The 0–0 Franck–Condon factor for ¹²C³¹P⁻ → ¹²C³¹P

In the photodetachment of ¹²C³¹P⁻, each electronic state has a vibrational Hamiltonian H = −B d²/dρ² + V on ρ = r/rₑ > 0, where r is the bond length and z = 1 − 1/ρ. In cm⁻¹, for the reduced mass 8.6491 u, without rotation or electron spin:

¹²C³¹P⁻ (¹Σ⁺): rₑ = 1.609 Å, B = 0.7529, V = 458200z² − 396000z³ − 654000z⁴ + 55000z⁵ + 12000000z⁶, fitted to CCSD(T)/def2-TZVPPD energies from 1.39 to 1.91 Å.
¹²C³¹P (²Σ⁺): rₑ = 1.572 Å, B = 0.7887, V = 484000z² − 444000z³ − 739000z⁴ + 40000z⁵ + 12000000z⁶, fitted to CCSD(T)/def2-TZVPP energies from 1.36 to 1.86 Å.

Outside those ranges each V is only made to keep a single well. These rounded numbers define the problem. Use energy bounds to enclose q, the squared overlap in r of the two exact ground states. All claims are about this model, not about experiment.

Bounds, including any figure marked "at least", are rounded outwards (lower ones down, upper ones up), with Eckart's ε − L and α rounded up, and β − L down. Percentages, ratios and ⟨V⟩ (as ε less the kinetic energy) come from the printed numbers, but ε − L for several functions does not.

If a trial state has energy ε, and L ≤ E₀ and ε < β ≤ E₁, then Eckart's inequality limits its angle α from the ground state: sin²α ≤ (ε − L)/(β − L), in radians. A better L is Temple's, ε − σ²/(β − ε), where σ² is the energy variance. Kratzer's potential D(z − η)² supplies a first L, and β, through its levels D(1 − η)²(1 − g/n²), with g = D/B and n = v + ½ + √(g + ¼).

For ¹²C³¹P⁻, V ≥ 366800(z − 0.0003)² − 0.2 (g = 487180) gives L = 524.6, and V ≥ 368000(z − 0.0008)² − 2 gives β = 1569. The state ρ^778.65 exp(−777ρ) has kinetic energy 0.7529·777²/1556.3 = 292.069 and ⟨V⟩ ≈ 293.501, so ε ≤ 585.570. Then sin²α ≤ 61.0/1044, and α ≤ 0.245. Its energy variance is 246.6, so Temple's bound is L = 585.319, which gives sin²α ≤ 0.251/983.6 and α ≤ 0.0160. On a grid, uncertified, α = 0.0046.

For ¹²C³¹P, V ≥ 374100z² (g = 474320) gives L = 542.7, and V ≥ 376000(z − 0.0008)² − 2 gives β = 1623. The state ρ^781.7 exp(−780ρ) has kinetic energy 0.7887·780²/1562.4 = 307.121 and ⟨V⟩ ≈ 308.734, so ε ≤ 615.855. Then sin²α ≤ 73.2/1080, and α ≤ 0.264. Its energy variance is 306.6, so Temple's bound is L = 615.550, which gives sin²α ≤ 0.305/1007 and α ≤ 0.0175. On a grid, uncertified, α = 0.0048.

In r the trial states decay as exp(−482.90864r) and exp(−496.18321r), and peak at 1.6124 and 1.5754 Å. With I(n, k) = Γ(n)/kⁿ their overlap is

I(1561.35, 979.09185)/√(I(1558.3, 965.81728)·I(1564.4, 992.36642)) ≈ 0.90020 ≈ cos 0.45058.

Angles between states obey the triangle inequality, so with Temple's bounds the exact states are 0.45058 ± 0.0335 apart, and 0.783 ≤ q ≤ 0.836. The table's later rows mix in neighbouring powers of ρ, equally on both sides, and θ is the angle between the two trial states.

functions | L from | ε − L of ¹²C³¹P⁻ | α of ¹²C³¹P⁻ | ε − L of ¹²C³¹P | α of ¹²C³¹P | θ | q | width/0.8105456 | time
1 | Kratzer | 61.0 | 0.245 | 73.2 | 0.264 | 0.4506 | [0.32, 1.00] | 84% | –
1 | Temple | 0.251 | 0.0160 | 0.305 | 0.0175 | 0.45058 | [0.783, 0.836] | 6.5% | 10 ms
3 | Temple | 0.252 | 0.0161 | 0.306 | 0.0175 | 0.45075 | [0.783, 0.836] | 6.5% | 10 ms
5 | Temple | 5.67×10⁻⁵ | 0.000241 | 8.73×10⁻⁵ | 0.000295 | 0.4503382 | [0.81011, 0.81096] | 0.10% | 10 ms
7 | Temple | 5.31×10⁻⁶ | 7.35×10⁻⁵ | 7.81×10⁻⁶ | 8.81×10⁻⁵ | 0.4503375 | [0.81041, 0.81067] | 0.032% | 20 ms
9 | Temple | 5.57×10⁻⁹ | 2.38×10⁻⁶ | 1.53×10⁻⁸ | 3.90×10⁻⁶ | 0.450337422 | [0.8105356, 0.8105456] | 0.0012% | 30 ms

Three functions gain almost nothing over one. From 1 to 9 functions the sum of Temple's two gaps shrinks 2.7×10⁷-fold, but that of the angles, which go as their square roots, only 5300-fold. In the last row ¹²C³¹P contributes 62% of the total. Harmonic states exp(−a(r − rₑ)²/2), with a₁ = 301.333 and a₂ = 317.002 Å⁻² and centres 0.037 Å apart, would give q = [2√(a₁a₂)/(a₁ + a₂)]·exp(−0.037²a₁a₂/(a₁ + a₂)) ≈ 0.80912, too low by at least 0.0014. Since q > ½, no other level of ¹²C³¹P can take a larger share than v = 0. The nine functions put the zero-point energies in [585.49875, 585.49876] and [615.77039, 615.77040], so it changes by an amount in [30.27163, 30.27165] cm⁻¹.

Gaps and ratios use the printed bounds unless stated. Intermediate decimals and uncertified values are each rounded from full precision.